A Robin wall in a linear-plus-quartic potential

(a) A particle on x > 0, with ψ′(0) = −(1/4)ψ(0), has H = −d²/dx² + V with V = x⁴ − x/2 (ħ²/2m = 1). Enclose its lowest energy E₀.
(b) A particle on x > 0, with ψ′(0) = −(1/2)ψ(0), has H = −d²/dx² + V with V = x⁴ − x/2 (ħ²/2m = 1). Enclose its lowest energy E₀.
(c) A particle on x > 0, with ψ′(0) = −3ψ(0), has H = −d²/dx² + V with V = x⁴ − x/2 (ħ²/2m = 1). Enclose its lowest energy E₀.

Bounds are rounded outwards (lower ones down, upper ones up). Gaps and percentages come from the rounded numbers as printed.

(a) The energy is ∫(ψ′² + Vψ²) − (1/4)ψ(0)². Completing the square with any W gives ∫((ψ′ + Wψ)² + Uψ²), with U = V + W′ − W², plus a boundary term. The boundary term is (W(0) − 1/4)ψ(0)², so W(0) = 1/4 gives E₀ ≥ inf U.

For W = 1/4, U = x⁴ − x/2 − 1/16, and
  U + 1/4 = x⁴ − x/2 + 3/16 = (x − 1/2)²(x² + x + 3/4) ≥ 0
so E₀ ≥ −1/4 = −0.25.

With W = 1/4 + ax, inf U is largest near a = 0.646. For W = 1/4 + x/2, U = x⁴ − x/2 + 1/2 − (x²/4 + x/4 + 1/16), and
  U = (x − 2/3)²(x² + 81x/64 + 63/64) + 13x³/192 + 5x²/576 ≥ 0
so E₀ ≥ 0.

With W = 1/4 + ax + bx², inf U is largest near a = 0.473 and b = 0.594. For W = 1/4 + 7x/15 + 19x²/30, U = x⁴ − x/2 + 19x/15 + 7/15 − (361x⁴/900 + 133x³/225 + 481x²/900 + 7x/30 + 1/16), and
  U − 97/240 = x(x − 1)²(539x/900 + 11/30) + (6/25)x(x − 5/6)² ≥ 0
so E₀ ≥ 97/240 > 0.404.

Upper bound. In this form of the energy a trial state needs no condition at 0. Take ψ = (1 + 2x)φ with φ = e^(−2x), so that ψ′/φ = −4x. Averaging over the normalized φ², ⟨xⁿ⁺¹⟩/⟨xⁿ⟩ = (n + 1)/4, so ⟨x⟩ = 1/4, ⟨x²⟩ = 1/8, ⟨x³⟩ = 3/32, ⟨x⁴⟩ = 3/32, ⟨x⁵⟩ = 15/128 and ⟨x⁶⟩ = 45/256. Then
  norm = ⟨4x² + 4x + 1⟩ = 1/2 + 1 + 1 = 5/2
  kinetic = ⟨16x²⟩ = 2
  potential = ⟨4x⁶ + 4x⁵ + x⁴ − 2x³ − 2x² − x/2⟩ = 45/64 + 15/32 + 3/32 − 3/16 − 1/4 − 1/8 = 45/64
Also ψ(0)²/∫φ² = 4, so E₀ ≤ (2 + 45/64 − 1)/(5/2) = 109/160 < 0.682.

Take ψ = (1 + 5x/2 + 6x²)φ with φ = e^(−3x), so that ψ′/φ = −18x² + 9x/2 − 1/2. Averaging over the normalized φ², ⟨xⁿ⁺¹⟩/⟨xⁿ⟩ = (n + 1)/6, so ⟨x⟩ = 1/6, ⟨x²⟩ = 1/18, ⟨x³⟩ = 1/36, ⟨x⁴⟩ = 1/54, ⟨x⁵⟩ = 5/324, ⟨x⁶⟩ = 5/324, ⟨x⁷⟩ = 35/1944 and ⟨x⁸⟩ = 35/1458. Then
  norm = ⟨36x⁴ + 30x³ + 73x²/4 + 5x + 1⟩ = 2/3 + 5/6 + 73/72 + 5/6 + 1 = 313/72
  kinetic = ⟨324x⁴ − 162x³ + 153x²/4 − 9x/2 + 1/4⟩ = 6 − 9/2 + 17/8 − 3/4 + 1/4 = 25/8
  potential = ⟨36x⁸ + 30x⁷ + 73x⁶/4 − 13x⁵ − 14x⁴ − 73x³/8 − 5x²/2 − x/2⟩ = 70/81 + 175/324 + 365/1296 − 65/324 − 7/27 − 73/288 − 5/36 − 1/12 = 1945/2592
Also ψ(0)²/∫φ² = 6, so E₀ ≤ (25/8 + 1945/2592 − 3/2)/(313/72) = 6157/11268 < 0.547.

So 0.404 ≤ E₀ ≤ 0.547, a gap of 19% of the height above the sum of min V and the bare contact level (0.737). Numerically (uncertified) E₀ ≈ 0.4866. On the same scale the lower bounds −0.250, 0.000 and 0.404 miss it by 100%, 66% and 11%, and the upper bounds 0.682 and 0.547 by 27% and 8.2%.

(b) The energy is ∫(ψ′² + Vψ²) − (1/2)ψ(0)². The boundary term is (W(0) − 1/2)ψ(0)², so W(0) = 1/2 gives E₀ ≥ inf U.

For W = 1/2, U = x⁴ − x/2 − 1/4, and
  U + 7/16 = x⁴ − x/2 + 3/16 = (x − 1/2)²(x² + x + 3/4) ≥ 0
so E₀ ≥ −7/16 > −0.438.

With W = 1/2 + ax + bx², inf U is largest near a = 0.277 and b = 0.629. For W = 1/2 + 11x/40 + 13x²/20, U = x⁴ − x/2 + 13x/10 + 11/40 − (169x⁴/400 + 143x³/400 + 1161x²/1600 + 11x/40 + 1/4), and
  U − 1/40 = x(x − 5/6)²(231x/400 + 101/2250) + (5041/9000)x(x − 200/213)² ≥ 0
so E₀ ≥ 1/40 = 0.025.

Upper bound. Take ψ = (1 + 3x/2)φ with φ = e^(−2x), so that ψ′/φ = −3x − 1/2. Averaging over the normalized φ², ⟨xⁿ⁺¹⟩/⟨xⁿ⟩ = (n + 1)/4, so ⟨x⟩ = 1/4, ⟨x²⟩ = 1/8, ⟨x³⟩ = 3/32, ⟨x⁴⟩ = 3/32, ⟨x⁵⟩ = 15/128 and ⟨x⁶⟩ = 45/256. Then
  norm = ⟨9x²/4 + 3x + 1⟩ = 9/32 + 3/4 + 1 = 65/32
  kinetic = ⟨9x² + 3x + 1/4⟩ = 9/8 + 3/4 + 1/4 = 17/8
  potential = ⟨9x⁶/4 + 3x⁵ + x⁴ − 9x³/8 − 3x²/2 − x/2⟩ = 405/1024 + 45/128 + 3/32 − 27/256 − 3/16 − 1/8 = 433/1024
Also ψ(0)²/∫φ² = 4, so E₀ ≤ (17/8 + 433/1024 − 2)/(65/32) = 561/2080 < 0.270.

Take ψ = (1 + 2x + 5x²)φ with φ = e^(−3x), so that ψ′/φ = −15x² + 4x − 1. Averaging over the normalized φ², ⟨xⁿ⁺¹⟩/⟨xⁿ⟩ = (n + 1)/6, so ⟨x⟩ = 1/6, ⟨x²⟩ = 1/18, ⟨x³⟩ = 1/36, ⟨x⁴⟩ = 1/54, ⟨x⁵⟩ = 5/324, ⟨x⁶⟩ = 5/324, ⟨x⁷⟩ = 35/1944 and ⟨x⁸⟩ = 35/1458. Then
  norm = ⟨25x⁴ + 20x³ + 14x² + 4x + 1⟩ = 25/54 + 5/9 + 7/9 + 2/3 + 1 = 187/54
  kinetic = ⟨225x⁴ − 120x³ + 46x² − 8x + 1⟩ = 25/6 − 10/3 + 23/9 − 4/3 + 1 = 55/18
  potential = ⟨25x⁸ + 20x⁷ + 14x⁶ − 17x⁵/2 − 9x⁴ − 7x³ − 2x² − x/2⟩ = 875/1458 + 175/486 + 35/162 − 85/648 − 1/6 − 7/36 − 1/9 − 1/12 = 2855/5832
Also ψ(0)²/∫φ² = 6, so E₀ ≤ (55/18 + 2855/5832 − 3)/(187/54) = 17/108 < 0.158.

So 0.025 ≤ E₀ ≤ 0.158, a gap of 25% of the height above the sum of min V and the bare contact level (0.538). Numerically (uncertified) E₀ ≈ 0.1004. On the same scale the lower bounds −0.438 and 0.025 miss it by 100% and 14%, and the upper bounds 0.270 and 0.158 by 32% and 11%.

(c) The energy is ∫(ψ′² + Vψ²) − 3ψ(0)². The boundary term is (W(0) − 3)ψ(0)², so W(0) = 3 gives E₀ ≥ inf U.

For W = 3, U = x⁴ − x/2 − 9, and
  U + 147/16 = x⁴ − x/2 + 3/16 = (x − 1/2)²(x² + x + 3/4) ≥ 0
so E₀ ≥ −147/16 = −9.1875.

With W = 3 + ax, inf U is largest near a = −0.0806. For W = 3 − 3x/40, U = x⁴ − x/2 − 3/40 − (9x²/1600 − 9x/20 + 9), and
  U + 1817/200 = x⁴ − 9x²/1600 − x/20 + 1/100 = (x² − 1/20)² + (1/12)(x − 3/10)² + 53x²/4800 ≥ 0
so E₀ ≥ −1817/200 = −9.085.

Upper bound. Take ψ = φ = e^(−3x), so that ψ′/φ = −3. Averaging over the normalized φ², ⟨xⁿ⁺¹⟩/⟨xⁿ⟩ = (n + 1)/6, so ⟨x⟩ = 1/6 and ⟨x⁴⟩ = 1/54. Then
  kinetic = 9
  potential = ⟨x⁴ − x/2⟩ = 1/54 − 1/12 = −7/108
Also ψ(0)²/∫φ² = 6, so E₀ ≤ (9 − 7/108 − 18) = −979/108 < −9.0648.

So −9.0850 ≤ E₀ ≤ −9.0648, a gap of 17% of the height above the sum of min V and the bare contact level (0.122). Numerically (uncertified) E₀ ≈ −9.06567. On the same scale the lower bounds −9.1875 and −9.0850 miss it by 100% and 16%, and the upper by 0.71%.